Casimir inequalities for a spin-(½, 3/2) Heisenberg strip with two sites and one pentagon per cell

Each cell n ∈ ℤ has spins aₙ and bₙ of lengths ½ and 3/2 (ħ = 1), and

H = Σₙ [aₙ·bₙ + aₙ·aₙ₊₁ + bₙ·bₙ₊₂].

Bound the ground-state energy per cell, e, in exact rationals by adding angular momenta.

Bounds are rounded outwards (lower ones down, upper ones up), but a fraction's decimal after ≈ is rounded to the nearest. The gap and percentages come from the printed bounds, and the one after “at most” is rounded up.

Averaged over n, let x = ⟨aₙ·bₙ⟩, y = ⟨aₙ·aₙ₊₁⟩ and z = ⟨bₙ·bₙ₊₂⟩, so that e = x + y + z. A block here is two groups of spins, with one coupling inside each and one between them. The pairs in a group of total length A add up to [A(A + 1) − Σs(s + 1)]/2, and groups of lengths A ≥ B have a scalar product in [−B(A + 1), AB]. A block's lowest level, averaged over its images under the lattice's symmetries, is a linear inequality on the means, and a linear program combines these.

Single bonds give x ≥ −5/4, y ≥ −3/4 and z ≥ −15/4, so e ≥ −5/4 − 3/4 − 15/4 = −23/4 = −5.75.

Blocks of three spins:
- a₁·(b₁ + a₂) ≥ −½×(2 + 1), so x + y ≥ −3/2 (the last optimum had −2).
- b₃·(b₁ + b₅) ≥ −3/2×(3 + 1), so z ≥ −3 (was −15/4).
Then e = (x + y) + z ≥ −3/2 − 3 = −9/2 = −4.5. An optimal point is x = −5/4, y = −1/4, z = −3.

Blocks of four spins:
- a₂·(a₁ + b₂ + a₃) ≥ −½×(5/2 + 1), so x + 2y ≥ −7/4.
- b₃·(b₁ + a₃ + b₅) ≥ −3/2×(7/2 + 1), so x + 2z ≥ −27/4 (was −29/4).
Then e = (1/2)(x + 2y) + (1/2)(x + 2z) ≥ −7/8 − 27/8 = −17/4 = −4.25. An optimal point is x = −3/4, y = −1/2, z = −3. Such blocks of five or six gain nothing in x, y and z alone.

Bring in the uncoupled p = ⟨aₙ·bₙ₊₁ + bₙ·aₙ₊₁⟩/2 and q = ⟨aₙ·aₙ₊₂⟩, which must cancel in the end:
- With b₁ + a₂ of length 1 or 2, 4 a₁·(b₁ + a₂) + b₁·a₂ is at least −4 − 5/4 = −21/4 or −6 + 3/4 = −21/4, so 4x + 4y + p ≥ −21/4.
- With a₁ + b₂ + a₃ of length ½, 3/2 or 5/2, 5 a₂·(a₁ + b₂ + a₃) + a₁·b₂ + a₁·a₃ + b₂·a₃ is at least −15/4 − 9/4 = −6, −25/4 − 3/4 = −7 or −35/4 + 7/4 = −7, so 5x + 10y + 2p + q ≥ −7.
- With b₁ + b₃ of length 0, 1, 2 or 3, −2 a₂·(b₁ + b₃) + b₁·b₃ is at least 0 − 15/4 = −15/4, −1 − 11/4 = −15/4, −2 − 3/4 = −11/4 or −3 + 9/4 = −3/4, so z − 4p ≥ −15/4.
- a₁·a₃ ≤ ½×½, so q ≤ 1/4.
Then e = (1/79)(4x + 4y + p) + (15/158)(5x + 10y + 2p + q) + (75/158)(x + 2z) + (4/79)(z − 4p) − (15/158)q ≥ −21/316 − 105/158 − 2025/632 − 15/79 − 15/632 = −1311/316 ≈ −4.1487. An optimal point is x = −379/316, y = −55/316, z = −877/316, p = 77/316, q = 1/4.

Bring in the uncoupled r = ⟨aₙ·bₙ₊₂ + bₙ·aₙ₊₂⟩/2, which must cancel in the end:
- With a₃ + b₃ of length 1 or 2, (b₁ + b₅)·(a₃ + b₃) + 2 a₃·b₃ is at least −4 − 5/2 = −13/2 or −8 + 3/2 = −13/2, so x + z + r ≥ −13/4.
- With a₁ + b₁ of length 1 or 2, −4 a₃·(a₁ + b₁) + a₁·b₁ is at least −2 − 5/4 = −13/4 or −4 + 3/4 = −13/4, so x − 4q − 4r ≥ −13/4.
- With a₂ + a₃ of length 0 or 1, −2 b₁·(a₂ + a₃) + 3 a₂·a₃ is at least 0 − 9/4 = −9/4 or −3 + 3/4 = −9/4, so 3y − 2p − 2r ≥ −9/4.
Then e = (1/13)(5x + 10y + 2p + q) + (19/52)(x + 2z) + (3/13)(x + z + r) + (1/52)(x − 4q − 4r) + (1/13)(3y − 2p − 2r) + (1/26)z ≥ −7/13 − 513/208 − 3/4 − 1/16 − 9/52 − 3/26 = −427/104 ≈ −4.1058. An optimal point is x = −3/4, y = −37/104, z = −3, p = 19/208, q = 1/8, r = 1/2.

All two-group blocks of up to six among nine consecutive spins (ordered a₁, b₁, a₂, …), with 13 unknowns, give e ≥ −4.0744 from 12 inequalities, a separate certificate that is not printed. The uncoupled p, q and r were picked with hindsight, by trying subsets of the means in this program's certificate.

From above, take products of blocks in which two groups at full length are coupled to their least total spin. The projection theorem gives the moments, and a bond between blocks has their product. Periods of 1, 2, 3 and 4 cells were searched.
- Single spins, repeated every four cells: point a₁, b₂, b₃, a₄ up and b₁, a₂, a₃, b₄ down. Then x = −3/4, y = (−2×1/4 + 2×1/4)/4 = 0 and z = −9/4, so e ≤ −3.
- Pairs: nothing lower was found.
- Up to five spins, repeated every four cells: couple b₂ + a₃ (spin 2) with a₂ to total spin 3/2, pointing down, so that ⟨a₂·b₂⟩ = −9/8, ⟨a₂·a₃⟩ = −3/8, ⟨bᶻ₂⟩ = −27/20, ⟨aᶻ₃⟩ = −9/20 and ⟨aᶻ₂⟩ = 3/10; likewise b₄ + a₅ with a₄, pointing up; point b₃ up and b₁ down. Then x = (−2×27/40 − 2×9/8)/4 = −9/10, y = (2×27/200 − 2×3/8)/4 = −3/25 and z = (−2×9/4 − 2×729/400)/4 = −1629/800, so e ≤ −489/160 ≈ −3.0563.

Numerically, locally translation-invariant density matrices on 8 spins certify e ≥ −4.509 (1 s for the best cluster tried), and a matrix-product state of bond dimension 32 certifies e ≤ −3.725 (2 s). The gap between the rational bounds −4.0744 (from all two-group blocks) and −489/160 is 1.02, about 27% of |e| ≈ 3.725. By the numerical bounds, the rational lower bound's own error is at most 35% of that gap.

The matrix-product state has x = −1.013, y = −0.085, z = −2.627, p = 0.036, q = −0.201 and r = 0.641 (uncertified). Its excess over −427/104, which includes its own error, is the sum of each inequality's slack times its multiplier:

inequality | slack | multiplier | product
5x + 10y + 2p + q ≥ −7 | 0.956 | 1/13 | 0.074
x + 2z ≥ −27/4 | 0.483 | 19/52 | 0.176
x + z + r ≥ −13/4 | 0.251 | 3/13 | 0.058
x − 4q − 4r ≥ −13/4 | 0.477 | 1/52 | 0.009
3y − 2p − 2r ≥ −9/4 | 0.641 | 1/13 | 0.049
z ≥ −3 | 0.373 | 1/26 | 0.014

These products, from the rounded means, add up to 0.380.

With coupling J on the z bonds, e = x + y + Jz. Leaving out the uncoupled pairs, the inequalities above give:

J | optimal x, y, z | e ≥
0 to 1 | −5/4, −1/4, −11/4 | −3/2 − (11/4)J
1 to 4 | −3/4, −1/2, −3 | −5/4 − 3J